Ground-space overlaps and the gap of a qutrit chain with a matrix-product ground state

On an infinite chain with the states |0⟩, |1⟩, |2⟩, Ω has amplitudes ⋯A(s₁)A(s₂)⋯, where
A(0) = [[2,0,0], [0,−1,0], [0,0,−1]]
A(1) = [[0,2,0], [0,0,2], [0,0,0]]
A(2) = [[0,0,0], [2,0,0], [0,1,0]]
In H = Σhᵢ, each h projects 3 adjacent sites on the kernel of their density matrix in Ω. Bound the bulk gap Δ.

All bounds are rounded outwards (lower ones down, upper ones up). Percentages come from the printed bounds.

The entries of A(s₁)A(s₂)A(s₃) give the 3-site states that occur in Ω:
(1,1): 8|000⟩ + 8|012⟩ − 4|102⟩ + 8|120⟩
(1,2): 8|001⟩ − 4|010⟩ + 2|100⟩ + 4|112⟩ + 8|121⟩
(1,3): 8|011⟩ − 4|101⟩ − 4|110⟩
(2,1): 2|002⟩ − 4|020⟩ + 4|122⟩ + 8|200⟩ + 8|212⟩
(2,2): −|000⟩ − 2|012⟩ − 4|021⟩ − 2|102⟩ − 2|120⟩ + 8|201⟩ − 4|210⟩
(2,3): 2|001⟩ + 2|010⟩ + 2|100⟩ + 4|121⟩ + 8|211⟩
(3,1): −2|022⟩ − 2|202⟩ + 4|220⟩
(3,2): |002⟩ + |020⟩ + |200⟩ + 2|212⟩ + 4|221⟩
(3,3): −|000⟩ − 2|021⟩ − 2|201⟩ − 2|210⟩
They span 9 of 27 dimensions. Products of length 2 span all 3×3 matrices and 3 sites have exactly 9 zero-energy states. So on any longer stretch those differ only by their end indices, and Ω is the infinite chain's only one.

Lower bounds. Let εₘ be the least nonzero level of m consecutive terms with open ends. Terms more than 2 apart commute, so their products are ≥ 0, and ‖h‖ ≤ 1. Squaring the block and adding its translates, as Knabe did, then gives Δ ≥ (mεₘ − 2²)/(m − 2), which no length below makes positive. A semidefinite program also finds a γ for which H² − γH splits into positive m-term pieces and positive distant products, so Δ ≥ γ.
m | largest matrix | εₘ ≥ | unknowns in the program | γ | seconds
3 | 51 | 0.5552 | 458 | 0.453 | 0.2
4 | 141 | 0.5098 | – | not run | 0.06
5 | 393 | 0.5456 | – | not run | 0.4

The transfer map E(X) = ΣA(s)XA(s)ᵀ is [[4,4,0], [4,1,4], [0,1,1]] on X₁₁,X₂₂,X₃₃, [[−2,4], [2,1]] on X₁₂,X₂₃ (likewise transposed) and −2 on X₁₃ (likewise transposed). From (x + 2)²(x − 7)(x² + x − 4)(x² + x − 10)² = 0 its top eigenvalue is λ = 7, with left eigenvector L = diag(4, 3, 2) and right R = diag(8, 6, 1). The next in modulus is −3.70, so the correlation length is 1.57.

Inner products of n-site ground states are entries of Eⁿ, here block by block:
E²: [[32,20,16], [20,21,8], [4,2,5]]; [[12,−4], [−2,9]]; 4
E³: [[208,164,96], [164,109,92], [24,23,13]]; [[−32,44], [22,1]]; −8
They fix δ = ‖G_XY G_YZ − G_XYZ‖, where G projects on the zero-energy states of adjacent stretches X, Y, Z. Following Fannes, Nachtergaele and Werner, cover the chain by blocks XY of m terms, s = |X| = |Z| sites apart. Each is at least εₘ(1 − G), and those projectors add up to an operator with gap at least 1 − 2δ. Averaging over the s placements gives Δ ≥ (s/m)εₘ(1 − 2δ):
3+2+3 sites: δ ≤ 0.308, Δ ≥ (3/3)·0.5552·0.384 ≥ 0.213
3+3+3 sites: δ ≤ 0.183, Δ ≥ (3/4)·0.5098·0.634 ≥ 0.242
4+3+4 sites: δ ≤ 0.171, Δ ≥ (4/5)·0.5456·0.658 ≥ 0.287
Nachtergaele's martingale method instead sorts an excitation by the leftmost site Z at which it leaves the ground space. If YZ has n sites and m terms, X is infinite and δ√n < 1, then Δ ≥ εₘ(1 − δ√n)²/m:
∞+4+1 sites: δ ≤ 0.133, δ√5 ≤ 0.298, Δ ≥ 0.5552·0.702²/3 ≥ 0.0912
∞+5+1 sites: δ ≤ 0.0662, δ√6 ≤ 0.163, Δ ≥ 0.5098·0.837²/4 ≥ 0.0892
∞+6+1 sites: δ ≤ 0.0362, δ√7 ≤ 0.096, Δ ≥ 0.5456·0.904²/5 ≥ 0.0891

One site has density matrix [[37,0,0], [0,27,0], [0,0,27]]/91. A single mode Σₓe^(ikx)(Oₓ − ⟨O⟩)Ω is orthogonal to Ω, so Δ is at most its energy f/S, where f and S are the Fourier sums over all x of ⟨O₀†HOₓ⟩ and of the connected Cₓ = ⟨O₀†Oₓ⟩. Cₓ and S come from unrounded values. Leaving out each O that repeats a bound:
O | ⟨O⟩ | C₀, C₁, C₂ | f | k | S | Δ ≤
|0⟩⟨0| | 37/91 | 0.241, 360/8281, −0.00497 | 0.566 + 0.236 cos k − 0.0586 cos 2k | π | 0.132 | 2.06
|0⟩⟨1| | 0 | 27/91, −45/637, 103/4459 | 0.571 − 0.141 cos k − 0.0623 cos 2k | π | 115/208 | 1.18
|1⟩⟨0| | 0 | 37/91, −45/637, 103/4459 | 0.6578 + 0.07729 cos k − 0.1259 cos 2k | π | 965/1456 | 0.686
|1⟩⟨1| | 27/91 | 0.209, −521/8281, 0.00436 | 0.401 − 0.188 cos k − 0.0273 cos 2k | π | 0.359 | 1.57
|1⟩⟨2| | 0 | 27/91, 36/637, −72/4459 | 0.565 + 0.305 cos k − 0.0862 cos 2k | π | 9/65 | 1.26
Optimizing a plane wave of one tensor that replaces the A's on 1, 2, 3, 4 sites (18, 54, 162, 486 parameters, 1 s) gives Δ ≤ 0.529, 0.528, 0.522, 0.522 at k = π.

So 0.453 ≤ Δ ≤ 0.522, a width of 13% of the upper bound. Overlapping blocks reach 55% of the upper bound, and the martingale method 17%.